Order of two Bloch levels at X in a tetragonal lattice with space group P4₂/mnm

A particle in the infinite continuum has H = −∇² + V, with

V = −0.4 C₁ − 0.3 C₂
C₁ = cos x cos z + cos y cos z
C₂ = sin x sin y cos 3z

The coordinates are the phases bᵢ·r of the cell's reciprocal basis, so ∇² = ∂x² + ∂y² + 0.25∂z², with energies in units of ħ²b₁²/2m. Reciprocal vectors G = (h, j, l) have integer entries, and |G|² = h² + j² + 0.25l².

At Bloch vector k = (1/2, 0, 0), sector A is odd under (x, y, z) → (−x + π, y + π, z + π) and (−x + π, y + π, −z + π). Sector B is odd under (x, y, −z) and (−x + π, y + π, z + π). Bound their lowest levels, E_A and E_B, and Δ = E_B − E_A.

Bounds are rounded outwards (lower ones down, upper ones up), and each term in a sum's upper bound is rounded up. Percentages and bounds on Δ come from the printed numbers.

Term by term V ≥ −(0.4×2 + 0.3×1) = −1.1, and subdividing the cell proves V ≥ v = −0.801.

Sector A has symmetrized waves of kinetic energy 0.25, 0.5, 1.25, …, of which nine are needed.

function | kinetic energy t | mean square
f₁ = cos(x/2) − sin(x/2) | 0.25 | 1
f₂ = cos(x/2) cos z + sin(x/2) cos z | 0.5 | 1/2
f₃ = cos(x/2 + y) cos z − sin(x/2 − y) cos z | 1.5 | 1/2
f₄ = sin(x/2 + y) cos z − cos(x/2 − y) cos z | 1.5 | 1/2
f₅ = cos(3x/2) cos z − sin(3x/2) cos z | 2.5 | 1/2
f₆ = cos(x/2 + y) cos 3z − sin(x/2 − y) cos 3z | 3.5 | 1/2
f₇ = sin(x/2 + y) cos 3z − cos(x/2 − y) cos 3z | 3.5 | 1/2
f₈ = cos(3x/2 + y) cos 3z + sin(3x/2 − y) cos 3z | 5.5 | 1/2
f₉ = sin(3x/2 + y) cos 3z + cos(3x/2 − y) cos 3z | 5.5 | 1/2

C₁f₁ = (1/2) f₂ + (1/2) f₃ − (1/2) f₄ + (1/2) f₅
C₂f₁ = −(1/4) f₆ − (1/4) f₇ − (1/4) f₈ + (1/4) f₉
Vf₁ = −0.2 f₂ − 0.2 f₃ + 0.2 f₄ − 0.2 f₅ + 0.075 f₆ + 0.075 f₇ + 0.075 f₈ − 0.075 f₉

So f₁ has energy θ = 0.25, and squared couplings (after normalization) w₂ = 0.2²/2 = 0.02, w₃ = 0.2²/2 = 0.02, w₄ = 0.2²/2 = 0.02, w₅ = 0.2²/2 = 0.02, w₆ = 0.075²/2 = 0.0028125, w₇ = 0.075²/2 = 0.0028125, w₈ = 0.075²/2 = 0.0028125 and w₉ = 0.075²/2 = 0.0028125. Orthogonal to f₁, H ≥ t + v ≥ 0.5 − 0.801 = −0.301. By the Schur complement, any E below −0.301 with Σ w/(t + v − E) ≤ θ − E is a lower bound. At E = −0.34 the sum is 0.02/0.039 + 0.04/1.039 + 0.02/2.039 + 0.005625/3.039 + 0.005625/5.039 ≤ 0.513 + 0.039 + 0.010 + 0.002 + 0.002 = 0.566, and θ − E = 0.59, so E_A ≥ −0.34. Temple's inequality gives nothing from f₁, since −0.301, the bound on the sector's second level, doesn't exceed θ. V averages 0 in f₂, so f₁ + u f₂ has energy (0.25 − 0.2 u + 0.25 u²)/(1 + 0.5 u²), and u = 0.64 gives E_A ≤ 0.19.

Sector B starts at t = 0.5, 1.25, 1.5, …, of which eleven are needed.

function | t | mean square
g₁ = cos(x/2) sin z + sin(x/2) sin z | 0.5 | 1/2
g₂ = cos(x/2) sin 2z − sin(x/2) sin 2z | 1.25 | 1/2
g₃ = sin(x/2 + y) sin 2z + cos(x/2 − y) sin 2z | 2.25 | 1/2
g₄ = cos(x/2 + y) sin 2z + sin(x/2 − y) sin 2z | 2.25 | 1/2
g₅ = cos(3x/2) sin 2z + sin(3x/2) sin 2z | 3.25 | 1/2
g₆ = sin(3x/2 + y) sin 2z − cos(3x/2 − y) sin 2z | 4.25 | 1/2
g₇ = cos(3x/2 + y) sin 2z − sin(3x/2 − y) sin 2z | 4.25 | 1/2
g₈ = sin(x/2 + y) sin 4z + cos(x/2 − y) sin 4z | 5.25 | 1/2
g₉ = cos(x/2 + y) sin 4z + sin(x/2 − y) sin 4z | 5.25 | 1/2
g₁₀ = sin(3x/2 + y) sin 4z − cos(3x/2 − y) sin 4z | 7.25 | 1/2
g₁₁ = cos(3x/2 + y) sin 4z − sin(3x/2 − y) sin 4z | 7.25 | 1/2

C₁g₁ = (1/4) g₂ + (1/4) g₃ + (1/4) g₄ + (1/4) g₅
C₂g₁ = −(1/8) g₃ + (1/8) g₄ + (1/8) g₆ + (1/8) g₇ + (1/8) g₈ − (1/8) g₉ − (1/8) g₁₀ − (1/8) g₁₁
Vg₁ = −0.1 g₂ − 0.0625 g₃ − 0.1375 g₄ − 0.1 g₅ − 0.0375 g₆ − 0.0375 g₇ − 0.0375 g₈ + 0.0375 g₉ + 0.0375 g₁₀ + 0.0375 g₁₁

Here θ = 0.5, and w₂ = 0.1² = 0.01, w₃ = 0.0625² = 1/256, w₄ = 0.1375² = 121/6400, w₅ = 0.1² = 0.01, w₆ = 0.0375² = 9/6400, w₇ = 0.0375² = 9/6400, w₈ = 0.0375² = 9/6400, w₉ = 0.0375² = 9/6400, w₁₀ = 0.0375² = 9/6400 and w₁₁ = 0.0375² = 9/6400. E must stay below 1.25 − 0.801 = 0.449. At E = 0.35 the sum is 0.01/0.099 + 0.0228125/1.099 + 0.01/2.099 + 0.0028125/3.099 + 0.0028125/4.099 + 0.0028125/6.099 ≤ 0.102 + 0.021 + 0.005 + 0.001 + 0.001 + 0.001 = 0.131, and θ − E = 0.15, so E_B ≥ 0.35. Temple fails, as 0.449 ≤ θ. V averages 0 in g₂, so g₁ + u g₂ has energy (0.5 − 0.2 u + 1.25 u²)/(1 + u²), and u = 0.13 gives E_B ≤ 0.49.

So far 0.16 ≤ Δ ≤ 0.83, which already puts A lower. Now let P project on a sector's n functions of least kinetic energy, listed above or not. Ritz's upper bound ignores the rest. Schur's lower bound keeps the couplings to them, but lowers V to −0.801 among them. Aronszajn's lowers W = V + 0.801 ≥ 0 to WP(PWP)⁻¹PW, and also bounds the second level, which Temple's inequality needs.

sector | n | Ritz (upper) | Schur | Aronszajn | Temple | (upper − best lower)/splitting | time
A | 1 | 0.25 | −0.34 | −0.32 | no bound | 170% | 6 ms
A | 5 | 0.178 | 0.089 | 0.104 | −0.091 | 22% | 6 ms
A | 12 | 0.1365 | 0.1315 | 0.1316 | 0.0916 | 1.5% | 9 ms
A | 27 | 0.1337 | 0.1323 | 0.1323 | 0.1161 | 0.42% | 8 ms
A | 62 | 0.132534 | 0.132522 | 0.132522 | 0.132224 | 0.0036% | 17 ms
A | 143 | 0.13252294 | 0.13252290 | 0.13252290 | 0.13252110 | 1.2×10⁻⁵% | 53 ms
B | 1 | 0.50 | 0.35 | 0.37 | −0.35 | 39% | 5 ms
B | 4 | 0.487 | 0.455 | 0.457 | 0.422 | 9.0% | 6 ms
B | 9 | 0.4697 | 0.4669 | 0.4669 | 0.4552 | 0.84% | 7 ms
B | 23 | 0.46792 | 0.46737 | 0.46737 | 0.46334 | 0.16% | 8 ms
B | 56 | 0.4674401 | 0.4674352 | 0.4674352 | 0.4673682 | 0.0015% | 15 ms

Hence 0.33491226 ≤ Δ ≤ 0.33491720, and A is lower. Among all the levels at this k (uncertified), E_A is shared by bands 1 and 2 and E_B is shared by bands 3 and 4.

First-order perturbation theory gives Δ = 0.25. Second order gives 0.25 − 0.02/0.25 − 0.04/1.25 − 0.02/2.25 − 0.005625/3.25 − 0.005625/5.25 ≈ 0.12631 for A, which is provably too low, by about 1.9% of |Δ|. For B it gives 0.5 − 0.01/0.75 − 0.0228125/1.75 − 0.01/2.75 − 0.0028125/3.75 − 0.0028125/4.75 − 0.0028125/6.75 ≈ 0.46824, which is provably too high, by about 0.24% of |Δ|.

Against E_A ≈ 0.132523, at n = 12 the Ritz value, 0.136473, is 0.003950 too high and the Schur bound, 0.131544, is 0.000979 too low. The omitted part of the state has mean kinetic energy 3.9 and mean potential −0.09 (uncertified), where the bound assumes −0.801. Giving every omitted function the least of their kinetic energies, 3.25, makes the Schur bound 0.129777, which multiplies its error by 2.8. Using the floor −1.1 instead makes the Schur bound 0.130970, which multiplies its error by 1.6.